Ground-state conditions on ⟨X⟩ for the transverse-field Ising ferromagnet on the martini lattice, J = (−1, −1), h = 1.5

Spins 1/2 with Pauli matrices X, Y, Z sit on the infinite martini lattice (a honeycomb lattice with every other site replaced by a triangle). Its 2D cell has four sites (A1 to A3, B), and B(0,−1) is B shifted by (0,−1) cells. Each cell's six bonds form two symmetry classes:
class 1, J₁ = −1: A1–A2, A1–A3, A2–A3 (making triangles)
class 2, J₂ = −1: A1–B(0,−1), A2–B(−1,0), A3–B (making three-arm stars)
H = Σ J ZᵢZⱼ − h Σ Xᵢ counts each bond once, with h = 1.5. Bound x(A), the mean of ⟨X⟩ over the A sites, from both sides, for every periodic state that has the least energy per site, e.

Bounds and ranges are rounded outwards (lower ends down, upper ends up). Widths and percentages come from the printed numbers.

Let z₁, z₂ be the means of ⟨ZZ⟩ over each class and x(A), x(B) those of ⟨X⟩ over each letter's sites. Then e = −0.75 z₁ − 0.75 z₂ − 1.125 x(A) − 0.375 x(B). A ground state is stationary, ⟨[H, O]⟩ = 0 for any local O. It is also stable, ⟨P†[H, P]⟩ ≥ 0, as no local operator P can lower its energy (Bratteli–Kishimoto–Robinson). Both conditions are linear in the state, so they survive averaging over symmetries.

Call A1 site 0 and its neighbours A2, A3, B(0,−1) sites 1 to 3. Then
  [H, Z₀]/2i = 1.5 Y₀
  [H, Y₀]/2i = −1.5 Z₀ + X₀Z₁ + X₀Z₂ + X₀Z₃
For P = aZ₀ + ibY₀, stability reads a²(1.5 x(A)) + 2ab(1.5) + b²(1.5 x(A) + 2z₁ + z₂) ≥ 0 for all real a and b. So x(A) > 0 and, since |⟨ZZ⟩| ≤ 1, the determinant gives 1.5 x(A)² + 3x(A) ≥ 1.5. That alone proves x(A) ≥ 0.414.
Stationarity of Y₀Z₁, with equivalent strings merged, is
  x(A) + 1.5 ⟨Y₀Y₁⟩ − 1.5 z₁ + ⟨X₀Z₁Z₂⟩ + ⟨X₀Z₁Z₃⟩ = 0.

Any state bounds e from above. These repeat a unit along the given cell vectors, perhaps with commuting or disjoint gates on top, so that interval arithmetic can evaluate them on the infinite lattice.
optimized unit | repeated by | e ≤
four unentangled spins | (1,0) (0,1) | −1.875 + 10⁻⁶
four spins with 6 commuting gates exp(−iθSᶻSᶻ), one a bond, in local axes | (1,0) (0,1) | −1.8873
one 16-site cluster | (2,−2) (1,1) | −1.8868
one 12-site cluster joined by three 4-site gates | (1,1) (1,−2) | −1.8898

The matrix ⟨P†Q⟩ over any list of operators is positive semidefinite in every state. A ground state averaged over symmetries keeps its energy, so entries can be equated under translations and 6 point operations, and many vanish or coincide by spin symmetries and time reversal. Optimizing over the remaining entries, or moments, is a semidefinite program, whose dual certificate is verified in interval arithmetic. Lists are centred on A1 and B, with 1 included, and reach is the sum of an operator's sites' distances from the centre, in bonds. This positivity uses X, Y, Z to reach 3 (48+48); H's own bond strings to reach 6 (18+18); other Pauli strings on bonds to reach 4 (64+96); products of spins two steps apart to reach 3 (72+81). Stability uses X, Y, Z to reach 3 (48+48); bond strings to reach 2 (36+27). The equations come from those short products O of two listed operators whose commutator needs no new moment. Each row minimizes and maximizes x(A), and also e where no trial energy is assumed.
row | constraints | moments | equations | x(A) | width, of the possible 2 | e | seconds for x(A)
1 | positivity, and e at most the unentangled state's | 1242 | 0 | 0.408 to 0.717 | 15% | ≥ −1.8980 | 3
2 | positivity, and e at most the best trial state's | 1242 | 0 | 0.472 to 0.656 | 9.2% | ≥ −1.8980 | 4
3 | positivity and stationarity, with no trial state | 1242 | 66 | −0.885 to 0.815 | 85% | −1.8974 to 1.7311 | 3
4 | row 3, and stability for P on one site | 1242 | 66 | 0.497 to 0.806 | 15% | −1.8974 to −1.5498 | 4
5 | row 3, and stability for sums of one-site operators | 1291 | 88 | 0.508 to 0.800 | 15% | −1.8973 to −1.6452 | 5
6 | row 5, with bond strings in those sums | 1468 | 168 | 0.541 to 0.785 | 12% | −1.8971 to −1.7725 | 10
7 | row 6 without stationarity | 1468 | 0 | 0.533 to 0.796 | 13% | −1.8979 to −1.7509 | 9
8 | row 6, and e at most the best trial state's | 1468 | 168 | 0.541 to 0.593 | 2.6% | ≥ −1.8971 | 10
9 | row 8 with longer lists | 3347 | 297 | 0.542 to 0.571 | 1.5% | ≥ −1.8934 | 58

Row 9 takes X, Y, Z to reach 5 (117+129); three-spin products to reach 2 (81+81) for positivity and X, Y, Z to reach 4 (84+84) for stability. The trial energy alone (row 2) leaves a window of 0.184, stability and stationarity alone (row 6) leave 0.244, and together (row 8) they leave 0.052. With no wavefunction at all, the conditions prove e ≤ −1.7725, which is weaker than even the unentangled state.

The rows' certificates aren't printed. Row 9 gives the best lower bound on e, and a trial state the best upper one. So −1.8934 ≤ e ≤ −1.8898, which is 0.0148 to 0.0184 below the unentangled state's −1.875. Quantum Monte Carlo on 896 sites at temperature 1/10 gives an uncertified −1.8898 ± 0.0005.
The result is 0.542 ≤ x(A) ≤ 0.571, from row 9. The unentangled state has 0.500, which is ruled out, and the best trial state has 0.544. Row 8 also bounds other symmetry-averaged means:
mean | proved range
z₁ | 0.676 to 0.723
z₂ | 0.655 to 0.717
x(B) | 0.539 to 0.597
ZZ on A1–A3(0,−1) (2 steps apart) | 0.604 to 0.691
ZZ on A1–B (2 steps apart) | 0.616 to 0.695
ZZ on A1–A2(1,0) (3 steps apart) | 0.588 to 0.691

At other fields, row 6 needs no trial state to give:
h | x(A) | e | width of e's range, relative to its lower end
0.5 | 0.167 to 0.352 | −1.5419 to −1.0611 | 31%
1 | 0.344 to 0.635 | −1.6704 to −1.3560 | 19%
2 | 0.766 to 0.872 | −2.2379 to −2.2112 | 1.2%
2.5 | 0.908 to 0.921 | −2.6724 to −2.6688 | 0.13%
3.5 | 0.961 to 0.963 | −3.6168 to −3.6165 | 0.0083%